Classical Heisenberg spins on the trellis lattice, with J₁, J₂, J₂′ and J₅

The infinite trellis lattice has sites (0,0), (0,1), repeated with periods (2,0) and (1,2), with metric R² = x² + 3y². Each site has a classical unit vector S in three dimensions, and H = Σ J Sᵢ·Sⱼ, counting each pair once, with couplings labelled by symmetry class.

class | R² | example | pairs per site
1 | 3 | (0,0) to (0,1) | 1/2
2 | 4 | (1,−1) to (0,0) | 1
2′ | 4 | (0,0) to (2,0) | 1
5 | 13 | (0,0) to (1,2) | 2

Bound the ground-state energy per site, E₀, for (J₁, J₂, J₂′, J₅) = (4, 2, 1, 1), (2, 1, 1, 2), (4, 3, 1, 3) and (−6, 5, 3, 5).

Upper bounds given as decimals are rounded up. Gaps come from the printed bounds.

The Luttinger–Tisza method relaxes |S| = 1 on every site to ⟨|S|²⟩ = 1 on average. The energy is then a quadratic form in Fourier modes, so E₀ ≥ min λ(k), where λ is the lowest eigenvalue of Λ = ½ Σ J e^(ik·r), summed over the separations r from one sublattice to another. Here k·r = ux + vy, and the sublattices are those of (0,0) and (0,1). The nonzero upper entries are
Λ₁₁ = Λ₂₂ = J₂′ cos 2u + 2J₅ cos u cos 2v
Λ₁₂ = (1/2)J₁ e^(iv) + (1/2)J₂(e^(i(u−v)) + e^(i(−u−v)))

Symmetric points of the zone, with some exact eigenvalues, are:
k₁ = (0°, 0°): (2J₂′ + 4J₅ − J₁ − 2J₂)/2, (J₁ + 2J₂ + 2J₂′ + 4J₅)/2
k₂ = (0°, 90°): (J₁ − 2J₂ + 2J₂′ − 4J₅)/2, (2J₂ + 2J₂′ − J₁ − 4J₅)/2
k₃ = (90°, 45°): (−J₁ − 2J₂′)/2, (J₁ − 2J₂′)/2

For (4, 2, 1, 1), in terms of each class's mean C = ⟨Sᵢ·Sⱼ⟩, the energy per site is E = 2C₁ + 2C₂ + C₂′ + 2C₅ ≥ −7. A squared sum of the spins a, b, c, … of a cluster is never negative, and averaging it over the cluster's symmetry images constrains these means. Brackets give the classes of its pairs.
On the 4-site cluster a (0,0), b (0,1), c (−1,2), d (1,2) [ab in class 1; bc, bd in 2; cd in 2′; ac, ad in 5], ⟨|a + b + c + d|²⟩ = 4 + 2C₁ + 4C₂ + 2C₂′ + 4C₅, so L₁ = 2 + C₁ + 2C₂ + C₂′ + 2C₅ ≥ 0. So E + 3 = L₁ + (1 + C₁) ≥ 0.
In floating point, λ = −1, −1, −3 at the symmetric points. The least found is −3, at k₃.
Coplanar spins at azimuth k·r + φ on the site at r (one φ for each sublattice), with k = (90°, 0°), φ = (0°, 180°), all at polar angle 90° (as whenever none is given), have C = (−1, 0, −1, 0) and E = −3. So E₀ = −3. Relative to the size of the upper bound, the gaps were 133% (bonds) and 0 (squares). The lower bound used only ⟨|S|²⟩ = 1, so it holds for every mode. The uniform mode has eigenvalue 7, so at magnetization M, E ≥ −3 + 10M², and a field h ≥ 20, which adds −hM, saturates the spins.

For (2, 1, 1, 2), E = C₁ + C₂ + C₂′ + 4C₅ ≥ −7.
On the sites of L₁, L₂ = ⟨|4a + b + 2c + 2d|²⟩ = 25 + 8C₁ + 8C₂ + 8C₂′ + 32C₅ ≥ 0. So E + 25/8 = (1/8)L₂ ≥ 0.
Here λ = 3, −3, −2 at the symmetric points. The least found is −25/8, at k = (14.1°, 82.8°).
Coplanar spins with k = (0°, 82.8°), φ = (0°, 180°) have C = (−0.12533, −0.12533, 1, −0.96858) and E ≤ −3.1249. So −25/8 ≤ E₀ ≤ −3.1249. The gaps were 124% (bonds) and 0.0032% (squares, at the level of rounding).

For (4, 3, 1, 3), E = 2C₁ + 3C₂ + C₂′ + 6C₅ ≥ −12.
On the sites of L₁, ⟨|2a + b + 2c + d|²⟩ = 10 + 4C₁ + 6C₂ + 4C₂′ + 12C₅, so L₃ = 5 + 2C₁ + 3C₂ + 2C₂′ + 6C₅ ≥ 0. So E + 6 = L₃ + (1 − C₂′) ≥ 0.
Here λ = 2, −6, −3 at the symmetric points. The least found is −6, at k₂.
Collinear spins with k = (0°, 90°), φ = (0°, −90°) have C = (1, −1, 1, −1) and E = −6. So E₀ = −6. The gaps were 100% (bonds) and 0 (squares).

For (−6, 5, 3, 5), E = −3C₁ + 5C₂ + 3C₂′ + 10C₅ ≥ −21. Better, E + 15 = L₁ + L₃ + 6(1 − C₁) + 2(1 + C₅) ≥ 0.
Here λ = 11, −15, −6 at the symmetric points. The least found is −15, at k₂.
Collinear spins with k = (0°, 90°), φ = (0°, −90°) have C = (1, −1, 1, −1) and E = −15. So E₀ = −15. The gaps were 40% (bonds) and 0 (squares).